The order of the levels of the Hellmann pseudopotential

In the continuum in three dimensions, H = −½∇² + V(r) in atomic units, with V(r) = −1/r + 20e^(−0.5r)/r. A level's label starts with its number of radial nodes plus ℓ + 1. In what order do the lowest levels come, and how short a proof does each step have?

Bounds are rounded outwards (lower ones down, upper ones up), and each staircase's heights away from the curve that it bounds, sometimes with an extra margin. Gaps between levels come from the printed numbers.

At a fixed energy ε, w = √r times the radial function obeys w″ = Qw in the variable ln r, with Q = (ℓ + ½)² + 2r²(V − ε). By Sturm's theorem its zeros count the sector's levels below ε, and raising Q can only remove zeros. So a staircase above Q can prove that one level is below ε, and a staircase below Q that the next is above. The table lists consecutive levels from a validated integration, with the running number of states, not counting spin. It then gives the gap to the next level, between the middles of their intervals and relative to the lower one's binding energy, a separating ε, and the fewest steps found for the two staircases, with at most 60 each and round radii.

level | E between | states | gap | ε | steps
1s | −0.05928 and −0.05927 | 1 | 12% | −0.056 | 18 + 11
2p | −0.05237 and −0.05236 | 4 | 22% | −0.047 | 10 + 4
3d | −0.04103 and −0.04102 | 9 | 20% | – | none found
2s | −0.03263 and −0.03262 | 10 | 9.6% | −0.031 | 29 + 27
3p | −0.029499 and −0.029498 | 13 | 1.4% | – | none found
4f | −0.029099 and −0.029098 | 20 | 16% | −0.027 | 11 + 10
4d | −0.02432 and −0.02431 | 25 | 15% | −0.022 | 14 + 23
3s | −0.020647 and −0.020646 | 26 | 4.0% | – | none found
5g | −0.019819 and −0.019818 | 35 | – | – | –

Two of these pairs of staircases are written out below. On a step of height ±k², let a be k times its length in ln r. Then y = w′/w becomes k(y + k tanh a)/(k + y tanh a) for +k², and k(y − k tan a)/(k + y tan a) for −k². A finite first step starts w at y = k, and the last step adds a zero if it's entered with y < −k. A wall is an infinitely high step, which starts w at zero or ends the count. Each row gives the radius where a step ends, its height (proved in interval arithmetic), a, the new y and the zeros so far. The proof itself uses unrounded a and y.

For 4f < −0.027, Q = 12.25 − 2r + 0.054r² + 40r e^(−0.5r), and a staircase above Q must give at least one zero:
r | height | a | y | zeros
7.4 | 38.1 | – | 6.173 | 0
9.6 | 7.73 | 0.7237 | 3.324 | 0
11.5 | 1.19 | 0.1970 | 2.220 | 0
13.5 | −2.14 | 0.2346 | 1.373 | 0
15.5 | −4.27 | 0.2855 | 0.6414 | 0
22 | −5.5 | 0.8213 | −1.452 | 0
25.5 | −3.63 | 0.2813 | −2.568 | 0
29.5 | 0.25 | 0.07286 | −4.041 | 0
35 | 8.41 | 0.4958 | −7.512 | 0
49 | 43.91 | 2.230 | 9.629 | 1
∞ | wall | – | – | 1

For 4d > −0.027, Q = 6.25 − 2r + 0.054r² + 40r e^(−0.5r), and a staircase below Q must give at most one zero:
r | height | a | y | zeros
6.5 | 5.6 | – | 2.366 | 0
7.9 | −0.1 | 0.06168 | 1.605 | 0
9.2 | −3.9 | 0.3008 | 0.7925 | 0
10.5 | −6.6 | 0.3396 | −0.1037 | 0
12.5 | −9.4 | 0.5346 | −1.958 | 0
26 | −12.3 | 2.569 | 0.2243 | 1
30 | −9.3 | 0.4364 | −1.158 | 1
35 | −5.2 | 0.3515 | −2.451 | 1
41 | 2.3 | 0.2400 | −3.381 | 1
∞ | 15 | – | k ≈ 3.873 | 1

For 4d < −0.022, Q = 6.25 − 2r + 0.044r² + 40r e^(−0.5r), and a staircase above Q must give at least two zeros:
r | height | a | y | zeros
6 | 32.1 | – | 5.666 | 0
7.6 | 7.8 | 0.6602 | 3.350 | 0
8.8 | 0.4 | 0.09272 | 2.288 | 0
10 | −3.6 | 0.2425 | 1.401 | 0
11.5 | −6.6 | 0.3591 | 0.3623 | 0
13 | −9.4 | 0.3759 | −0.8099 | 0
16.5 | −11.5 | 0.8085 | −5.816 | 0
29.5 | −14.4 | 2.205 | −0.2126 | 1
33 | −11.8 | 0.3851 | −1.646 | 1
37 | −7.5 | 0.3133 | −3.147 | 1
41 | −1.7 | 0.1338 | −4.922 | 1
47 | 9.5 | 0.4210 | −10.13 | 1
65 | 62.2 | 2.557 | 8.687 | 2
∞ | wall | – | – | 2

For 3s > −0.022, Q = 0.25 − 2r + 0.044r² + 40r e^(−0.5r), and a staircase below Q must give at most two zeros:
r | height | a | y | zeros
0.32 | 0.2 | – | 0.4472 | 0
4.6 | 10.4 | 8.596 | 3.225 | 0
5.4 | 5.2 | 0.3656 | 2.691 | 0
6 | 1.7 | 0.1374 | 2.238 | 0
6.6 | −1.3 | 0.1087 | 1.741 | 0
7.1 | −3.6 | 0.1386 | 1.309 | 0
7.7 | −6 | 0.1987 | 0.7364 | 0
8.3 | −8.1 | 0.2136 | 0.1129 | 0
8.9 | −10 | 0.2207 | −0.5919 | 0
9.5 | −11.5 | 0.2212 | −1.410 | 0
10.5 | −13.7 | 0.3704 | −3.342 | 0
12 | −16.3 | 0.5391 | −11.40 | 0
17.5 | −21.2 | 1.737 | 1.017 | 1
31 | −22.5 | 2.712 | 3.535 | 2
34 | −19.5 | 0.4079 | 1.209 | 2
37 | −16.9 | 0.3476 | −0.2536 | 2
40 | −13.6 | 0.2875 | −1.372 | 2
43 | −9.4 | 0.2217 | −2.295 | 2
46 | −4.4 | 0.1415 | −3.072 | 2
50 | 1.3 | 0.09507 | −3.980 | 2
56 | 10.2 | 0.3619 | −5.060 | 2
96 | 26.2 | 2.759 | 0.8927 | 2
∞ | 213.7 | – | k ≈ 14.62 | 2